Choosing moments to bound the energy of a pentagonal bipyramid in the extended Hubbard model

The seven sites have one orbital each, and the 15 bonds are 1–2–3–4–5–6, 1–5, 1–6, 1–7, 2–6, 2–7, 3–6, 3–7, 4–6, 4–7 and 5–7. The Hamiltonian is H = −t Σ hᵢⱼ + U Σ nᵢ↑nᵢ↓ + V Σ (nᵢ − 1)(nⱼ − 1), where hᵢⱼ = Σσ (c†ᵢσ cⱼσ + h.c.) hops along a bond. Here t = 1, U = 4 and V = 2 on the bonds, so energies are in units of t.

E₀ is the lowest energy of this finite lattice model with six electrons. Which of 11 families of constraints raise a lower bound on it most?

Bounds are rounded outwards (lower ones down, upper ones up), and in the table of candidates, shares between 1.5% and 2% are rounded down. Unless stated otherwise, gaps and percentages come from the printed numbers.

The one-electron levels are −4.317, −0.618 (twice), 0, 1.618 (twice) and 2.317, so six free electrons close a shell below a gap of 0.618, at a total of −11.11. With the interaction, the best determinant found gives E₀ ≤ −8.4275, and a Lanczos vector of spin 0 over 1225 determinants gives E₀ ≤ −9.1120. Their difference, 0.6845, serves as the correlation energy.

A ground state makes the matrix ⟨A†B⟩ positive semidefinite for A, B in any list of operators, and has ⟨A†(Σnᵢ − 6)⟩ = 0, so the least ⟨H⟩ under these conditions is a lower bound. The first list has 1, cᵢσ, nᵢ, nᵢ↑nᵢ↓, cᵢ↑cᵢ↓, the spins Sᵢ and their adjoints. Averaging over spin rotations and the 20 permutations of the sites that preserve H leaves 29 unknown moments, and the bound is −12.5960. No state has the optimal moments found. They make site 6 empty, single and double with probabilities p₀ = 0.811, p₁ = 0.000 and p₂ = 0.189, for which Cauchy–Schwarz limits √(⟨h₁₆⟩² + ⟨h₂₆⟩² + ⟨h₃₆⟩² + ⟨h₄₆⟩² + ⟨h₅₆⟩²) to √(8p₁)(√p₀ + √p₂) = 0.00, yet they have √(0.613² + 0.613² + 0.613² + 0.613² + 0.613²) = 1.37.

At site 1 the equations of motion are
  [c₁↑, H] = −c₂↑ − c₅↑ − c₆↑ − c₇↑ + 4n₁↓c₁↑ + φc₁↑,
  [n₁↓c₁↑, H] = 4n₁↓c₁↑ + φn₁↓c₁↑ − (n₁↓c₂↑ − S⁻₁c₂↓ + c†₂↓c₁↑c₁↓) − (n₁↓c₅↑ − S⁻₁c₅↓ + c†₅↓c₁↑c₁↓) − (n₁↓c₆↑ − S⁻₁c₆↓ + c†₆↓c₁↑c₁↓) − (n₁↓c₇↑ − S⁻₁c₇↓ + c†₇↓c₁↑c₁↓),
where φ = 2(n₂ − 1) + 2(n₅ − 1) + 2(n₆ − 1) + 2(n₇ − 1) is the potential of the other sites.
They suggest some of these 11 candidates, each taken together with adjoints, spin-rotated images and i ↔ j:
- Hubbard operators: nᵢ↓cᵢ↑ on the 7 sites
- hops: Σσ c†ᵢσ cⱼσ on the 15 bonds
- triplet pairs: cᵢ↑cⱼ↑ on the 15 bonds
- spin-dressed electrons: Sᶻᵢcⱼ↑ + S⁻ᵢcⱼ↓ on the 15 bonds
- charge-dressed electrons: nᵢcⱼ↑ on the 15 bonds
- assisted hops: Σσ (nᵢ,−σ − ½)c†ᵢσ cⱼσ on the 15 bonds
- distant charge dressings: nᵢcₖ↑ on the 6 pairs i, k two bonds apart
- distant hops: c†ᵢσ cₖσ′ on the 6 pairs i, k two bonds apart
- two-site density matrices: ρ ⪰ 0 on the 15 bonds
- three-site density matrices: ρ ⪰ 0 on the 30 connected triples
- stationarity conditions: ⟨[H, A†B]⟩ = 0, true of any eigenstate, for A and B of the form cᵢ↑ or nᵢ↓cᵢ↑

Each round tries every candidate left. The table gives the share of the remaining gap that it closes, and the best is kept. A row ends when its family is kept. We stop after six rounds. Figures for sets whose bounds aren't printed use unrounded values.

candidate | round 1 | round 2 | round 3 | round 4 | round 5 | round 6
Hubbard operators | 22% | 52% | 56%
hops | 31% | 1.6% | 1% | 0% | 0% | 1%
triplet pairs | 1% | 0% | 0% | 0% | 0% | 0%
spin-dressed electrons | 0.4% | 30% | 18% | 31%
charge-dressed electrons | 47%
assisted hops | 10% | <0.1% | 0% | 0% | <0.1% | 0.1%
distant charge dressings | 31% | 55%
distant hops | 18% | 0.4% | 48% | <0.1% | 0% | 0%
two-site density matrices | 13% | 0% | 0% | 0% | 0% | 0%
three-site density matrices | 39% | 8% | 11% | 30% | 23%
stationarity conditions | 0% | 3% | 0.3% | <0.1% | <0.1% | 2%

round | added | moments | largest block | seconds for the kept set | E₀ ≥ | gap/correlation energy
1 | charge-dressed electrons | 73 | 15 | 0.08 | −10.9621 | 270%
2 | distant charge dressings | 96 | 21 | 0.1 | −9.9521 | 123%
3 | Hubbard operators | 96 | 21 | 0.1 | −9.4846 | 54%
4 | spin-dressed electrons | 169 | 32 | 0.3 | −9.3683 | 37%
5 | three-site density matrices | 277 | 32 | 0.4 | −9.3091 | 29%
6 | stationarity conditions | 278 | 32 | 0.3 | −9.3044 | 28%

The spin-dressed electrons work together with the charge-dressed electrons: they raise the bound by 0.014 in round 1, but by 0.557 in round 2. Once the Hubbard operators are in, the gain from distant hops falls from 0.407 to under 0.001. Leaving one family out of the final set multiplies its gap by 2.8 (charge-dressed electrons), 3.6 (distant charge dressings), 2.8 (Hubbard operators), 1.36 (spin-dressed electrons), 1.33 (three-site density matrices) and 1.02 (stationarity conditions).

Here are some uncertified moments of the optima found, beside the symmetry-averaged trial state's. Spin correlations are left out where the energy needn't fix them yet.

moment | round 1 | round 2 | round 6 | trial state
⟨n₁⟩ | 0.929 | 0.880 | 1.016 | 1.090
⟨n₆⟩ | 0.677 | 0.801 | 0.460 | 0.275
⟨n₁↑n₁↓⟩ | 0.101 | 0.110 | 0.196 | 0.256
⟨n₆↑n₆↓⟩ | 0.150 | 0.210 | 0.086 | 0.014
⟨h₁₂⟩ | 0.926 | 0.850 | 0.932 | 1.018
⟨h₁₆⟩ | 0.603 | 0.580 | 0.548 | 0.542
⟨S₁·S₂⟩ | – | – | −0.148 | −0.136
⟨S₁·S₆⟩ | – | – | −0.035 | −0.028

With the multipliers checked in interval arithmetic, the families kept give −9.3044 ≤ E₀ ≤ −9.1120. For other values of V, here is the bracket with the first list and Hubbard operators, and the share of it that one more family closes.

V | 0 | 0.5 | 1 | 4
E₀ ≤ | −7.375 | −7.594 | −7.853 | −15.755
E₀ ≥ | −8.543 | −9.156 | −9.817 | −20.726
hops | 0% | 6% | 10% | 17%
triplet pairs | 0% | 0% | 0% | 0%
spin-dressed electrons | 50% | 33% | 20% | 3%
charge-dressed electrons | 4% | 30% | 44% | 58%
assisted hops | 0% | 1% | 2% | 2%
distant charge dressings | 18% | 46% | 60% | 39%
distant hops | 0.2% | 4% | 7% | 18%
two-site density matrices | 0% | 1% | 1% | 0.1%
three-site density matrices | 33% | 48% | 51% | 44%
stationarity conditions | 0% | 0% | 0% | 0%